A particle in a polyomino of 16 squares

· A B C D ·
· E F G H I
· J K L M N
O P · · · ·

A to P are unit squares. Bound the lowest eigenvalue λ of the continuum −∇² in the lettered region, with ψ = 0 on its walls. Then bound the probabilities of some well-occupied squares.

Bounds, including those on probabilities, are rounded outwards (lower ones down, upper ones up). Gaps and the probabilities' ranges come from the printed bounds.

Enlarging the region lowers λ, so the enclosing 6×4 box gives λ ≥ π²(1/36 + 1/16) ≥ 0.8910. Rounding it into a disc of the same area 16 also lowers it (Faber–Krahn), so λ ≥ 2.4048²π/16 ≥ 1.135. Along a wall-to-wall chord of length ℓ, the kinetic energy is at least π²/ℓ² per unit probability. Summed over the axis-parallel chords through a point, 1/ℓ² is 1/25 + 1/16 = 41/400 in E and J; 1/16 + 1/16 = 1/8 in A; 1/25 + 1/9 = 34/225 in F, G, H, K, L and M; 1/16 + 1/9 = 25/144 in B, C and D; 1/25 + 1/4 = 29/100 in I and N; 1/16 + 1/4 = 5/16 in P; and no less in O. So λ ≥ 41π²/400 ≥ 1.011.

The inscribed 4×3 rectangle ABCDEFGHJKLM gives λ ≤ 25π²/144 ≤ 1.714. A better trial state mixes the normalized ground states of two rectangles, each extended by zero: u₁ on ABCDEFGHJKLM (4×3, level 1.714) and u₂ on EFGHIJKLMN (5×2, level 2.863). Where they overlap, (∫uᵢuⱼ, ∫∇uᵢ·∇uⱼ) is (0.753, 1.13) for u₁u₂. These are rounded to the safe side, and ψ = 20u₁ + 3u₂ has ∫ψ² ≥ 499.36 and ∫|∇ψ|² ≤ 846.967, so λ ≤ 1.697.

Hersch's method gives each shared edge its own number p, and adds p∫ψ² over that edge to the energy on one side and −p∫ψ² on the other, which changes nothing in total. Each square then separates into intervals with these Robin coefficients at their ends (∞ at walls), and λ is at least the lowest square's level. The table gives each interval's two coefficients and its ground state, with rounded constants and coordinates measured within the square, and adds up the exact levels, each rounded down.

square | x ends: ground state | y ends: ground state | level ≥
A | (∞, −0.83): sin(0.702x) | (−0.61, ∞): sin(1.04(1−y)) | 0.492 + 1.082 = 1.574
B | (0.83, −0.1): cos(0.719x − 0.86) | (−0.62, ∞): sin(1.03(1−y)) | 0.516 + 1.057 = 1.573
C | (0.1, 0.47): cos(0.718x − 0.14) | (−0.62, ∞): sin(1.03(1−y)) | 0.515 + 1.057 = 1.572
D | (−0.47, ∞): sin(1.20(1−x)) | (−0.95, ∞): sin(0.385(1−y)) | 1.431 + 0.148 = 1.579
E | (∞, −0.81): sin(0.741x) | (0.52, 0.61): cos(1.01y − 0.47) | 0.548 + 1.029 = 1.577
F | (0.81, −0.1): cos(0.711x − 0.85) | (0.55, 0.62): cos(1.03y − 0.49) | 0.505 + 1.063 = 1.568
G | (0.1, 0.43): cos(0.696x − 0.14) | (0.58, 0.62): cos(1.04y − 0.51) | 0.484 + 1.088 = 1.572
H | (−0.43, 1.52): sin(0.564(1−x) + 0.36) | (0.5, 0.95): cos(1.12y − 0.42) | 0.318 + 1.258 = 1.576
I | (−1.52, ∞): sinh(1.32(1−x)) | (0.47, ∞): sin(1.82(1−y)) | −1.732 + 3.323 = 1.591
J | (∞, −0.54): sin(1.12x) | (2.15, −0.52): sin(0.574y + 0.26) | 1.259 + 0.329 = 1.588
K | (0.54, −0.1): cos(0.579x − 0.75) | (∞, −0.55): sin(1.11y) | 0.335 + 1.234 = 1.569
L | (0.1, 0.35): cos(0.648x − 0.15) | (∞, −0.58): sin(1.08y) | 0.420 + 1.159 = 1.579
M | (−0.35, 0.95): sin(0.472(1−x) + 0.46) | (∞, −0.5): sin(1.17y) | 0.222 + 1.358 = 1.580
N | (−0.95, ∞): sin(0.385(1−x)) | (∞, −0.47): sin(1.20y) | 0.148 + 1.431 = 1.579
O | (∞, −2.89): sinh(2.87x) | (∞, ∞): sin(πy) | −8.246 + 9.869 = 1.623
P | (2.89, ∞): sin(2.44(1−x)) | (∞, −2.15): sinh(2.08y) | 5.955 − 4.346 = 1.609

Hence λ ≥ 1.568, set by F. Subdividing tightens this. Each row below uses the optimal p on its grid for the lower bound, and Rayleigh–Ritz with piecewise biquadratic functions for the upper one. Graded parts grow as 1:3:5:… from both ends.

parts per side | numbers p | functions | lower | upper | gap/upper | time
1 | 22 | 45 | 1.574 | 1.610 | 2.2% | 10 ms
2 equal | 108 | 217 | 1.587 | 1.605 | 1.1% | 30 ms
4 equal | 472 | 945 | 1.5953 | 1.6032 | 0.49% | 60 ms
8 equal | 1968 | 3937 | 1.5991 | 1.6026 | 0.22% | 0.2 s
8 graded | 1968 | 3937 | 1.6005 | 1.6024 | 0.12% | 0.2 s
16 graded | 8032 | 16065 | 1.60174 | 1.60225 | 0.032% | 1.3 s

The certificate's 1.568 closes 93% of the gap between Faber–Krahn's 1.135 and the upper bound 1.60225.

Add a potential ±v where the ground state has probability P. As a trial state it gives λ(±v) ≤ λ ± vP, so with λ ≤ 1.60225, Hersch's lower bounds on λ(+v) and λ(−v) confine P.

place | v | λ(+v) ≥ | λ(−v) ≥ | proved range of P | best trial state
G | 0.2 | 1.65014 | 1.55076 | 23.9% to 25.8% | 24.8%
F | 0.2 | 1.64161 | 1.55875 | 19.6% to 21.8% | 20.7%
H | 0.2 | 1.62083 | 1.58031 | 9.2% to 11.0% | 10.1%
L | 0.2 | 1.61764 | 1.58442 | 7.6% to 9.0% | 8.3%